The bottom of a frustrated band on an infinite decorated chain of three sites per cell

The operator cᵢ† puts a particle on site i. H is the sum of h over all shifts of the site numbers by multiples of 3. Enclose the lowest one-particle energy E₀ for
  (a) h = (c₁†c₃ + c₁†c₄ + c₂†c₃ + c₂†c₄ + 2c₃†c₅ + c₃†c₆ + h.c.) − c₁†c₁ + c₂†c₂ + c₃†c₃
  (b) h = (2c₁†c₃ + c₁†c₄ + c₂†c₃ + 2c₂†c₄ + c₃†c₅ + c₃†c₆ + h.c.) + c₂†c₂ + 2c₃†c₃
  (c) h = (c₁†c₃ + c₁†c₄ − c₂†c₃ − c₂†c₄ + c₃†c₅ − c₃†c₆ + h.c.) + c₁†c₁
  (d) h = (−c₁†c₃ + 2c₁†c₄ + 2c₂†c₃ − c₂†c₄ − c₃†c₅ − c₃†c₆ + h.c.)

Bounds are rounded outwards (lower ones down, upper ones up). Percentages come from the rounded numbers as printed.

(a) For amplitudes that gain a phase z = exp(ik) per cell, H becomes
  [−1 + z + z⁻¹, z⁻¹, 1]
  [z, 1, 1 + 2z⁻¹]
  [1, 1 + 2z, 1 + z + z⁻¹]
Making every hopping negative can only lower E₀, as replacing ψ by |ψ| shows. The least ratio Hψ/ψ of any positive ψ is then a lower bound (Barta). With all hoppings negative and z = 1, (9, 6, 8) goes to (−41, −27, −35), so E₀ ≥ −41/9 ≥ −4.56.

With the true signs, and x = cos k in [−1, 1], the leading minors of H + 3.5 are
  2x + 2.5 ≥ 0.5, least at x = −1
  9x + 10.25 ≥ 1.25, least at x = −1
  18x² + 43x + 25.125 ≥ 0.125, least at x = −1
The last is never negative and the others are positive, so by Sylvester's criterion E₀ ≥ −3.5. But det(H + 3.4) = 17.6x² + 40.24x + 21.664 is −0.976 at x = −1, so a level lies below −3.4.

Hence −3.5 ≤ E₀ ≤ −3.4, a gap of 2.7% of the upper bound's depth below the spectrum's mean (at 1/3). Numerically (uncertified) E₀ ≈ −3.4893, so the upper bound has 89% of the slack.

(b) Now H(z) is
  [z + z⁻¹, 2z⁻¹, 2]
  [2z, 1, 1 + z⁻¹]
  [2, 1 + z, 2 + z + z⁻¹]
With all hoppings negative and z = 1, (8, 5, 6) goes to (−38, −23, −26), so E₀ ≥ −19/4 = −4.75.

With the true signs, the leading minors of H + 3.9 are
  2x + 3.9 ≥ 1.9, least at x = −1
  9.8x + 15.11 ≥ 5.31, least at x = −1
  31.6x² + 84.24x + 53.749 ≥ 1.109, least at x = −1
So E₀ ≥ −3.9. But det(H + 3.8) = 31.2x² + 80.56x + 47.792 is −1.568 at x = −1, so a level lies below −3.8.

Hence −3.9 ≤ E₀ ≤ −3.8, a gap of 2.1% of the upper bound's depth below the spectrum's mean (at 1). Numerically E₀ ≈ −3.8595, so the upper bound has 60% of the slack.

(c) Now H(z) is
  [1 + z + z⁻¹, −z⁻¹, 1]
  [−z, 0, −1 + z⁻¹]
  [1, −1 + z, −z − z⁻¹]
With all hoppings negative and z = 1, (2, 2, 3) goes to (−7, −8, −12), so E₀ ≥ −4.

With the true signs, the leading minors of H + 2.6 are
  2x + 3.6 ≥ 1.6, least at x = −1
  5.2x + 8.36 ≥ 3.16, least at x = −1
  −10.4x² + 2x + 13.936 ≥ 1.536, least at x = −1
So E₀ ≥ −2.6. But det(H + 2.5) = −10x² + 2x + 11.875 is −0.125 at x = −1, so a level lies below −2.5.

Hence −2.6 ≤ E₀ ≤ −2.5, a gap of 3.5% of the upper bound's depth below the spectrum's mean (at 1/3). Numerically E₀ ≈ −2.5079, so the lower bound has 92% of the slack.

(d) Now H(z) is
  [2z + 2z⁻¹, −z⁻¹, −1]
  [−z, 0, 2 − z⁻¹]
  [−1, 2 − z, −z − z⁻¹]
With all hoppings negative and z = 1, (9, 6, 8) goes to (−50, −33, −43), so E₀ ≥ −50/9 ≥ −5.56.

With the true signs, the leading minors of H + 4.8 are
  4x + 4.8 ≥ 0.8, least at x = −1
  19.2x + 22.04 ≥ 2.84, least at x = −1
  −26.4x² + 51.28x + 78.992 ≥ 1.312, least at x = −1
So E₀ ≥ −4.8. But det(H + 4.7) = −25.6x² + 48.98x + 72.923 is −1.657 at x = −1, so a level lies below −4.7.

Hence −4.8 ≤ E₀ ≤ −4.7, a gap of 2.1% of the upper bound's depth below the spectrum's mean (at 0). Numerically E₀ ≈ −4.7568, so the upper bound has 57% of the slack.